Extinction rate of a population with dormancy

Each site of an infinite chain is empty (0) or holds a particle (active, A, or dormant, D). Strings of adjacent sites change as follows:
A → 0 at rate 1
A → D at rate 0.75
D → A at rate 0.75
A0 → AA and 0A → AA at rate 0.75 each
D → 0 at rate 2
Bound the gap α above the empty state: the supremum of the rates at which the mean particle number decays exponentially from every finite start.

Bounds are rounded outwards (lower ones down, upper ones up). Percentages come from the printed bounds.

Let [w] count the occurrences of a pattern w, with * for any site, and let a prime denote the expected rate of change. Empty sites can be eliminated, as in [A0] = [A] − [AA] − [AD]. Then
[A]′ = −0.25[A] + 0.75[D] − 1.5[AA] − 0.75[AD] − 0.75[DA]
[D]′ = 0.75[A] − 2.75[D]
[AA]′ = 1.5[A] − 5[AA] + 1.5[A*A] − 1.5[AAA] − 1.5[ADA]
[AD]′ = 0.75[AA] − 4.5[AD] + 0.75[DD] + 0.75[A*D] − 0.75[AAD] − 0.75[ADD]
[DA]′ = 0.75[AA] − 4.5[DA] + 0.75[DD] + 0.75[D*A] − 0.75[DAA] − 0.75[DDA]
[DD]′ = 0.75[AD] + 0.75[DA] − 5.5[DD]

Lower bounds. These equations need not close. It is enough to find a combination F, at least a multiple of the particle number, with F′ ≤ −γF in every finite configuration; then α ≥ γ.
- F = 50[A] + 14[D] has F′ = −2[A] − [D] − 75[AA] − 37.5[AD] − 37.5[DA]. On the configurations A, D, AA, AD, DA, DD, −F′/F is 0.04, 0.07, 0.79, 0.63, 0.63, 0.07. In general −F′ − 0.04F = 0.44[D] + 75[AA] + 37.5[AD] + 37.5[DA] ≥ 0, so α ≥ 0.04.
- F = 20[A] + 7[D] − 8[AA] − 4[AD] − 4[DA] − [DD] = 12[A] + 6[D] + 4[0A] + [0D] + 4[A0] + [AD] has F′ = −11.75[A] − 4.25[D] + 4[AA] + 2.25[AD] + 2.25[DA] − 0.5[DD] − 12[A*A] − 3[A*D] + 12[AAA] + 3[AAD] + 12[ADA] + 3[ADD] − 3[D*A] + 3[DAA] + 3[DDA]. On the configurations A, D, AA, AD, DA, DD, −F′/F is 0.59, 0.61, 0.61, 0.60, 0.60, 0.69. In general −F′ − 0.58F = 0.15[A] + 0.19[D] + 0.64[AA] + 0.07[AD] + 0.07[DA] + 1.08[DD] + 12[A0A] + 3[A0D] + 3[D0A] ≥ 0, so α ≥ 0.58.

Upper bounds. Ending the process once its particles span more than 2 sites only speeds the decay. The shapes A, D, AA, AD, DA, DD then have the generator G = [[−3.25,0.75,1.5,0,0,0], [0.75,−2.75,0,0,0,0], [2,0,−5,0.75,0.75,0], [2,1,0.75,−5.25,0,0.75], [2,1,0.75,0,−5.25,0.75], [0,4,0,0.75,0.75,−5.5]]. The vector f = (24, 13, 23, 24, 24, 21) has −Gf = (33.75, 17.75, 31, 32, 32, 27.5) ≤ 1.41f, so α ≤ 1.41. Widths 1, 2, 3, 5, 7 with f optimized give 2.21, 1.38, 0.977, 0.720, 0.658 (the last in 2 s).

An F with F′ ≥ −γF likewise gives α ≤ γ. Linear programs over the patterns up to each length, verified in integers, give:
length | α ≥ | α ≤ | seconds
1 | 0.0422 | 1.35 | 0.2
2 | 0.604 | 0.873 | 0.2
3 | 0.630 | 0.738 | 0.3
4 | 0.634 | 0.684 | 0.8
5 | 0.635 | 0.660 | 9

So 0.635 ≤ α ≤ 0.658, a width of 3.5% of the upper bound. Counts of single sites reach 6.4% of the upper bound.